Three protons in the 0h11/2 shell with J = 0 and J = 10 pairing: bounds on the ground state

Three protons occupy one j = 11/2 orbit, a finite basis of 12 states, as in the simplest model of ¹⁴⁹Ho on a ¹⁴⁶Gd core. In MeV,
H = −n₀ − 0.5 n₁₀,
where n_J counts the pairs of angular momentum J = 0, 2, …, 10. Bound E, the lowest of the 15 levels with any total spin I.

After allowing for any numerical error, bounds are rounded outwards (lower ones down, upper ones up), and the certificate's collected terms down. Gaps and percentages come from the printed numbers.

⟨H⟩ depends only on the mean n_J ≥ 0, so minimizing it under any conditions that every state obeys bounds E from below. There are 3·2/2 = 3 pairs, so E ≥ 3·(−1) = −3. That minimum has n₀ = 3.

The square of the rank-k multipole operator (k = 1, …, 11) can't be negative. Recoupled into pairs, it is G_k = 3 + 2 Σ R_k(J) n_J ≥ 0, with R_k(J) = −12{11/2 11/2 J; 11/2 11/2 k} (a 6j symbol). With v particles unpaired (the seniority), the quasi-spin Casimir gives n₀ = (3 − v)(11 − v)/24. The levels divide into 1 with v = 1 and 14 with v = 3, so n₀ ≤ 5/6.

Of these 12 inequalities the minimum violates seven. Each step imposes the violated one that raises the bound most. Only the closest runners-up are named, and bounds come from the unrounded minima.
1. Imposing n₀ ≤ 5/6 gives E ≥ −1.92, at n₀ = 5/6 and n₁₀ = 13/6. In its place, G₅ (which was −3.0) would give −1.93, G₃ (which was −3.0) would give −1.97 and G₇ (which was −3.0) would give −2.21.
2. G₃ = 3 − (6006 n₀ + 3198 n₂ − 1058 n₄ − 2730 n₆ + 294 n₈ + 2574 n₁₀)/3003 is −11/21 there. Imposing G₃ ≥ 0 gives E ≥ −1.77, at n₀ = 5/6, n₆ ≈ 0.297 and n₁₀ ≈ 1.87. In its place, G₅ (which was −0.11) would give −1.88.
3. G₅ = 3 − (14586 n₀ − 102 n₂ − 5695 n₄ + 4953 n₆ − 2445 n₈ + 4851 n₁₀)/7293 is −0.112 there. Imposing G₅ ≥ 0 gives E ≥ −1.76, at n₀ = 5/6, n₄ ≈ 0.0769, n₆ ≈ 0.244 and n₁₀ ≈ 1.85.
Now all 12 hold. For a certificate, subtract the conditions with rounded multipliers, collect terms, and give all 3 pairs the lowest coefficient:
H ≥ H − 0.031 (5/6 − n₀) − 0.284 G₃ − 0.108 G₅
≥ −1.202 − 0.185 n₀ + 0.300 n₂ − 0.185 n₄ − 0.185 n₆ − 0.009 n₈ − 0.185 n₁₀
≥ −1.202 − 3·0.185 ≥ −1.76.
Leaving out one group at a time, the linear program falls to −1.92 without the odd-rank G_k and to −1.78 without seniority, and can spare the even-rank G_k.

Trial states in this sector bound E from above. The one of seniority 1, with n_J ≈ 0.83, 0.17, 0.30, 0.43, 0.57, 0.70, gives E ≤ −1.18. The best vector in 15 determinants (6 ms), with n_J ≈ 0.80, 0.09, 0.60, 0.37, 0.27, 0.87, gives E ≤ −1.23. The best vector's excess of 0.53 MeV over −1.76 comes from the certificate's terms (multiplier times value in the unrounded state), led by 0.284·1.08 for G₃ (58%), 0.108·1.14 for G₅ (23%), 0.176·0.267 for n₈ (9%) and 0.485·0.0934 for n₂ (9%). The other 1% is rounding and smaller terms.

For O of the form a†a†a† (T1) or a†a†a (T2), the three-body terms of O†O + OO† ≥ 0 cancel, which leaves 28 matrix conditions on the n_J, of size ≤ 6. Step 3 violates seven, above all T2 at rank 5/2. That one implies −70 n₀ + 48 n₂ + 172 n₄ + 48 n₆ + 169 n₈ − 33 n₁₀ ≥ 0, where step 3 has −94, and this cut alone gives −1.60. With all 28, a minimum (uncertified) has n_J ≈ 0.83, 0.00, 0.48, 0.13, 0.14, 1.42.
conditions | E ≥ | gap | time
sum rules | −3.00 | 249% | <1 ms
linear program | −1.76 | 75% | 1 ms
+ T1 | −1.76 | 75% | 20 ms
+ T2 | −1.55 | 45% | 50 ms
Gaps to the upper bound are shares of the 0.71 MeV of binding below −0.52, the mean energy of all states. So −1.55 ≤ E ≤ −1.23 MeV, with the lower bound from the T2 row, whose own certificate isn't printed.

For neighbouring particle numbers, the two lower bounds and the upper one are:
protons | levels | linear program | + T1, T2 | E ≤
2 | 6 | −1.00 | −1.00 | −0.99
3 | 15 | −1.76 | −1.55 | −1.23
4 | 33 | −2.73 | −2.49 | −2.46
5 | 49 | −3.85 | −3.19 | −2.82
The second difference E(2) + E(4) − 2E(3) is therefore between −1.03 and −0.35 MeV. So E(3) lies above the mean of its neighbours.